Two-electron density-matrix bounds for the nitrate radical (NO₃), (7e, 5o)

The model geometry is planar D3h, with these bond lengths in Å: each N–O 1.22. H is the Coulomb Hamiltonian of 7 electrons in the 5 natural orbitals of a ²B₁ CASSCF/cc-pVDZ solution, with 12 inner orbitals (8 a₁, 4 b₂) kept full. This finite model is defined by its integrals in double precision, and its lower bounds say nothing about the continuum.

Orbitals (C2v labels; main atomic weights):
1 (b₂): nonbonding; O2/O3 2s 64%, O2/O3 2p 35%
2 (b₁): π(N–O); N 2p 62%, O2/O3 2p 30%
3 (a₂): nonbonding π; O2/O3 2p 99%
4 (b₁): π on O1; O1 2p 84%, O2/O3 2p 15%
5 (b₁): π*(N–O); O2/O3 2p 54%, N 2p 38%

The determinant Φ with occupations |22210⟩ and unpaired spins up lies at −278.7814 hartree. E is H's lowest doublet eigenvalue, in millihartree (mEh) from there, and −E will be called the correlation energy. How closely does each positivity condition bound E, and what does it forbid?

Energy bounds are rounded outwards (lower ones down, upper ones up). The gaps and percentages that follow come from the printed numbers, and are rounded up where marked ≤.

⟨H⟩ is linear in the one- and two-electron density matrices (the moments), so its minimum under conditions that every state obeys is a lower bound, here certified in interval arithmetic. The minimizing moments are called the optimum. With annihilators a, occupations n = a†a and their total N, ⟨B†B⟩ ≥ 0 for any linear combination B of monomials aa (D), a†a† (Q) or a†a (G). With S_z = S = 1/2, the sum rules are ⟨X(N↑ − 4)⟩ = ⟨X(N↓ − 3)⟩ = ⟨XS₊⟩ = 0 for X = 1 or a†a. They fix 6 ↑↑, 12 ↑↓ and 3 ↓↓ electron pairs, and 0, 2 and 1 hole pairs. The 165 distinct moments fill blocks of these sizes.
operators | A₁ | A₂ | B₁ | B₂
D, Q, ΔS_z = 0 | 11 | 6 | 2 | 6
D, Q, ΔS_z = ±1 | 3 | 3 | 1 | 3
G, ΔS_z = 0 | 22 | 12 | 4 | 12
G, ΔS_z = ±1 | 11 | 6 | 2 | 6

H couples Φ by V = 174 mEh to a function with occupations |22012⟩ that lies Δ = 669 above it, so those two alone reach about Δ/2 − √(V² + Δ²/4) = −43. Full CI (14 ²B₁ functions) gives a state Ψ with the leading weights |22210⟩ 0.897, |22012⟩ 0.062, |22021⟩ 0.029, |21211⟩ 0.0053, |20212⟩ 0.0041, |22201⟩ 0.0021 and occupations 1.999, 1.986, 1.819, 1.026, 0.169. Ψ proves E ≤ −74.4983 and is numerically exact, so a lower bound's gap to that is its own slack. Among cheaper upper bounds, CISD (12 functions) gives −74.4969, with excitations counted by orbital occupations.

In the ladder, Pauli caps each spin orbital at one electron. An eigenvalue is the least value of a condition's mean square over B with coefficients of norm 1, and the last column has those below −10⁻⁵ of the next two conditions, at each optimum.
conditions | E ≥ | gap | gap over −E | seconds | eigenvalues
D | −2650 | 2575.5017 | 3457% | 0.02 | Q −2.5, G −8.9
D+Pauli | −2398 | 2323.5017 | 3119% | 0.02 | Q −1.0, G −4.4
DQ | −78.97 | 4.4717 | 6.0% | 0.03 | G −0.017
DG | −98.6 | 24.1017 | 32% | 0.05 | Q −0.092
DQG | −74.4984 | 0.0001 | ≤ 0.00014% | 0.06 | –

D alone lets orbital 1 [nonbonding] hold 3.50 electrons, and Pauli closes 9.8% of the D gap.

The D+Pauli optimum violates Q, for example on orbitals 1 [nonbonding] and 3 [nonbonding π]. For B = a†₁↑a†₃↑, B†B = (1−n₁↑)(1−n₃↑) = 1 − n₁↑ − n₃↑ + n₁↑n₃↑ has the rounded mean 0.000 in Ψ, but −0.999 in that optimum. In all, Q closes 99.8% of the D+Pauli gap. Imposing this inequality alone gives E ≥ −2199, or 8.6% of the gain from Q. All of Q on these 2 orbitals gives E ≥ −1515, or 38% of that gain.

The DQ optimum violates G, for example on orbital 5 [π*(N–O)]. For B = a†₅↑a₅↓, B†B = (1−n₅↑)n₅↓ = n₅↓ − n₅↑n₅↓ has the mean 0.001 in Ψ, but −0.006 in that optimum. In all, G closes 99.998% of the DQ gap. Imposing this inequality alone gives E ≥ −78.58, or 8.7% of the gain from G.

The DG optimum violates Q, for example on orbitals 2 [π(N–O)], 3 [nonbonding π] and 5 [π*(N–O)]. Take B₁ = a†₅↑a†₅↓, B₂ = a†₃↑a†₃↓ and B₃ = a†₂↑a†₂↓.
rounded mean of | Ψ | DG
B₁†B₁ = (1−n₅↑)(1−n₅↓) = 1 − n₅↑ − n₅↓ + n₅↑n₅↓ | 0.897 | 0.818
B₂†B₂ = (1−n₃↑)(1−n₃↓) = 1 − n₃↑ − n₃↓ + n₃↑n₃↓ | 0.091 | 0.076
B₃†B₃ = (1−n₂↑)(1−n₂↓) = 1 − n₂↑ − n₂↓ + n₂↑n₂↓ | 0.004 | 0.010
B₁†B₂ = a₅↓a₅↑a†₃↑a†₃↓ = a†₃↑a†₃↓a₅↓a₅↑ | −0.236 | −0.211
B₁†B₃ = a₅↓a₅↑a†₂↑a†₂↓ = a†₂↑a†₂↓a₅↓a₅↑ | −0.061 | −0.140
B₂†B₃ = a₃↓a₃↑a†₂↑a†₂↓ = a†₂↑a†₂↓a₃↓a₃↑ | 0.015 | −0.021
For B = B₁ + 2B₂ + 3B₃, the last column gives ⟨B†B⟩ = 0.818 + 4×0.076 + 9×0.010 − 4×0.211 − 6×0.140 − 12×0.021 = −0.724, against 0.167 in Ψ. In all, Q closes 99.9996% of the DG gap. Imposing this 3×3 block alone gives E ≥ −92.52, or 25% of the gain from Q. All of Q on these 3 orbitals gives E ≥ −87.36, or 47% of that gain.

The optima's moments, here and above, are uncertified. In this selection, n with no arrow counts both spins.
rounded mean of | Ψ | DQG | DQ
n₁ | 1.999 | 1.999 | 1.999
n₂ | 1.986 | 1.986 | 1.972
n₃ | 1.819 | 1.819 | 1.808
n₄ | 1.026 | 1.026 | 1.056
n₅ | 0.169 | 0.169 | 0.166
a†₅↑a†₅↓a₃↓a₃↑ | −0.236 | −0.236 | −0.232
a†₅↑a†₅↓a₂↓a₂↑ | −0.061 | −0.061 | −0.092
a†₅↑a†₅↓a₁↓a₁↑ | −0.017 | −0.017 | −0.024

So −74.4984 ≤ E ≤ −74.4983.